A one-dimensional mixture of three Fermi gases with contact repulsion

Spinless particles fill an infinite line, with ħ = 1, total density 1 and pair potentials λc δ(x − x′). We bound the ground-state energy per particle, E, at λ = 0.02, 0.2, 1 and 5.

Species | Density | Mass | c with A | c with B | c with C
A (fermion) | 0.4 | 1 | – | 2 | 2
B (fermion) | 0.2 | 1 | 2 | – | 3
C (fermion) | 0.4 | 1 | 2 | 3 | –

Bounds on E and e(γ) are rounded outwards (lower ones down, upper ones up). Gaps come from the printed numbers.

A Lieb–Liniger gas of density n, inverse mass μ and coupling g has the energy density μn³e(γ)/2, with γ = g/(μn). Here e rises from γ at weak coupling to π²/3, and is enclosed from its integral equation, at the unrounded γ. The lowest state of any symmetry is bosonic, so this is a lower bound for any set of species that share μ and g. Split H into such pieces, where the μ's of those that hold a species add to at most its 1/mass, and the g's of those that hold a pair to at most its λc. The pieces' energies add to a lower bound. Like fermions never meet, so their coupling counts as ∞.

λ | Piece | n | μ | g | γ | e(γ) ≥ | Energy
0.02 | ABC | 1 | 0.016 | 0.04 | 2.50 | 1.2117 | 0.00969
0.02 | BC | 0.6 | 0.0055 | 0.02 | 6.06 | 1.9267 | 0.00114
0.02 | A | 0.4 | 0.984 | ∞ | ∞ | 3.2898 | 0.10359
0.02 | B | 0.2 | 0.9785 | ∞ | ∞ | 3.2898 | 0.01288
0.02 | C | 0.4 | 0.9785 | ∞ | ∞ | 3.2898 | 0.10301
So E ≥ 0.2303.
0.2 | ABC | 1 | 0.16 | 0.4 | 2.50 | 1.211 | 0.0969
0.2 | BC | 0.6 | 0.055 | 0.2 | 6.06 | 1.926 | 0.0114
0.2 | A | 0.4 | 0.84 | ∞ | ∞ | 3.289 | 0.0884
0.2 | B | 0.2 | 0.785 | ∞ | ∞ | 3.289 | 0.0103
0.2 | C | 0.4 | 0.785 | ∞ | ∞ | 3.289 | 0.0826
So E ≥ 0.289.
1 | ABC | 1 | 0.76 | 2 | 2.63 | 1.250 | 0.4750
1 | BC | 0.6 | 0.239 | 1 | 6.97 | 2.039 | 0.0526
1 | A | 0.4 | 0.24 | ∞ | ∞ | 3.289 | 0.0253
1 | B | 0.2 | 0.001 | ∞ | ∞ | 3.289 | 0.00001
1 | C | 0.4 | 0.001 | ∞ | ∞ | 3.289 | 0.0001
So E ≥ 0.553.
5 | ABC | 1 | 1 | 10 | 10.0 | 2.310 | 1.155
So E ≥ 1.15. Unused coupling: BC 5.

From above, a group of species shares one Lieb–Liniger wavefunction, with μ averaged over its particles and g over its pairs. Groups that overlap are independent, and add the mean field λc n n′ for each two of their species. Separate domains divide the line; n is then the density inside one, and its energy is weighted by its share.

λ | Group | Domain (share) | n | μ | g | γ | e(γ) ≤ | Energy
0.02 | A | 1 (1) | 0.4 | 1 | ∞ | ∞ | 3.290 | 0.10528
0.02 | B | 1 (1) | 0.2 | 1 | ∞ | ∞ | 3.290 | 0.01316
0.02 | C | 1 (1) | 0.4 | 1 | ∞ | ∞ | 3.290 | 0.10528
Mean field adds 0.01440, so E ≤ 0.2382.
0.2 | A | 1 (1) | 0.4 | 1 | ∞ | ∞ | 3.290 | 0.1053
0.2 | B | 1 (1) | 0.2 | 1 | ∞ | ∞ | 3.290 | 0.0132
0.2 | C | 1 (1) | 0.4 | 1 | ∞ | ∞ | 3.290 | 0.1053
Mean field adds 0.1440, so E ≤ 0.368.
1 | A | 1 (1) | 0.4 | 1 | ∞ | ∞ | 3.290 | 0.1053
1 | BC | 1 (1) | 0.6 | 1 | ∞ | ∞ | 3.290 | 0.3553
Mean field adds 0.4800, so E ≤ 0.941.
5 | A | 1 (0.4) | 1 | 1 | ∞ | ∞ | 3.290 | 0.658
5 | B | 2 (0.2) | 1 | 1 | ∞ | ∞ | 3.290 | 0.329
5 | C | 3 (0.4) | 1 | 1 | ∞ | ∞ | 3.290 | 0.658
So E ≤ 1.65.

Method | λ = 0.02 | λ = 0.2 | λ = 1 | λ = 5
E ≥, pieces of one species (0.02 s per λ) | 0.2237 | 0.223 | 0.223 | 0.22
E ≥, pieces of up to two species (0.05 s) | 0.2286 | 0.272 | 0.459 | 0.68
E ≥, pieces of up to three species (0.07 s) | 0.2303 | 0.289 | 0.553 | 1.15
E ≤, all independent | 0.2382 | 0.368 | 0.944 | 3.83
E ≤, one group | 1.6450 | 1.645 | 1.645 | 1.65
E ≤, all apart | 1.6450 | 1.645 | 1.645 | 1.65
E ≤, best grouping | 0.2382 | 0.368 | 0.941 | 1.65
best gap/upper bound | 3.3% | 21% | 41% | 30%